Grand potential of free fermions on the body-centred cubic lattice at T = 1

The infinite body-centred cubic lattice has a site at each integer (r₁,r₂,r₃). Bonds join sites that differ by (1,0,0), (0,1,0), (0,0,1) or (1,1,1). Spinless fermions hop with the one-particle matrix h, whose elements are −1 on every bond, at zero chemical potential. With Boltzmann's constant 1, bound W = −T ln 2 − Ω, where Ω is the grand potential per site.

Bounds are rounded outwards (lower ones down, upper ones up), and the gaps between them come from the printed numbers.

Over h's eigenvalues ε, Ω = ⟨ε⟩/2 − T⟨ln 2cosh(ε/2T)⟩. So W is the mean of g(x) = ln cosh((1/2)√x) over the spectrum of x = h². As a sum of T ln(1 + x/ν²) over Matsubara frequencies ν, g has derivatives of alternating sign. The largest absolute row sum of h is 8, so x ≤ 64.

Summing the squares in a row of hᵏ gives the diagonal of h²ᵏ.
h²: 8×1² = 8; h⁴: 8² + 6×4² + 12×2² + 8×1² = 216; h⁶: 8×27² + 24×9² + 24×3² + 8×1² = 8000; h⁸: 216² + 6×144² + 12×96² + 8×64² + 6×36² + 24×24² + 24×16² + 12×6² + 24×4² + 8×1² = 343000.

For k = 0, 1, …, the moments mₖ = ⟨xᵏ⟩ begin 1, 8, 216, 8000, 343000, 16003008, 788889024, 40424237568. The means of (64 − x)xᵏ begin 56, 296, 5824, 169000, 5948992, 235303488.

A Gauss, Radau or Lobatto rule replaces the spectrum by a few weighted nodes with the same moments up to order K, fixing none, one or both ends of x's range as nodes. The others are the roots of a polynomial that is orthogonal under the weight which vanishes at those ends. The rule integrates a Hermite interpolant of g, whose remainder has one sign, so rules with a node at 0 give lower bounds and the others upper bounds.
K = 1: Lobatto gives (7/8) g(0) + (1/8) g(64), so W ≥ 0.413.
   Gauss gives g(8), so W ≤ 0.779.
K = 2: Radau gives (19/27) g(0) + (8/27) g(27), so W ≥ 0.566.
   Radau gives (392/411) g(37/7) + (19/411) g(64) ≈ 0.5265 + 0.1529, so W ≤ 0.680.
K = 3: Lobatto gives 0.6399 g(0) + 0.3394 g(728/37) + 0.02066 g(64) ≈ 0 + 0.521 + 0.068, so W ≥ 0.589.
   Gauss, from the roots of 19x² − 784x + 2168, gives 0.85782 g(2.9806) + 0.14218 g(38.283) ≈ 0.286 + 0.342, so W ≤ 0.628.
K = 4: Radau, from the roots of 271x² − 15875x + 157625, gives 0.5657 g(0) + 0.3592 g(12.67) + 0.07512 g(45.91) ≈ 0 + 0.4004 + 0.2025, so W ≥ 0.602.
   Radau, from the roots of 3727x² − 120939x + 251641, gives 0.8078 g(2.235) + 0.18075 g(30.215) + 0.01146 g(64) ≈ 0.2073 + 0.3722 + 0.0379, so W ≤ 0.618.
K = 5: Lobatto, from the roots of 251641x² − 12135088x + 95092647, gives 0.5256 g(0) + 0.36387 g(9.8468) + 0.10370 g(38.377) + 0.006833 g(64) ≈ 0 + 0.3341 + 0.2495 + 0.0226, so W ≥ 0.6062.
   Gauss, from the roots of 89161x³ − 6561144x² + 107076159x − 152690168, gives 0.74485 g(1.575) + 0.20921 g(21.55) + 0.045940 g(50.46) ≈ 0.1379 + 0.3426 + 0.1314, so W ≤ 0.6119.

Gaps are relative to the last row's midpoint, W ≈ 0.609, and some odd K are skipped.
K | W ≥ | W ≤ | gap/W
6 | 0.6080 | 0.6104 | 0.39%
7 | 0.60862 | 0.60955 | 0.15%
8 | 0.60891 | 0.60930 | 0.064%
10 | 0.609054 | 0.609123 | 0.011%
12 | 0.609080 | 0.609093 | 0.0021%
14 | 0.6090852 | 0.6090876 | 0.00039%
These rules and 14 exact moments took 0.09 s. The high-temperature series begins 1 − 9/8 + 25/9 − 20825/2304 ≈ −6.386, with growing terms. Over a range of T, K = 8 gives:
T | W ≥ | W ≤
4 | 0.234686 | 0.234687
2 | 0.408929 | 0.408931
1 | 0.60891 | 0.60930
1/2 | 0.7716 | 0.7811
1/4 | 0.869 | 0.911

Now reverse the hopping's sign on the (1,0,0) bonds.
h²: 8×1² = 8; h⁴: 8² + 12×2² + 8×1² = 120; h⁶: 8×15² + 48×3² + 8×1² = 2240.
The moments become 1, 8, 120, 2240, 47320, 1084608, …, first differing at m₂. With the same K for both models, it takes K = 3 to prove that this lowers Ω, by W ≥ 0.681 against the old bound, W ≤ 0.628.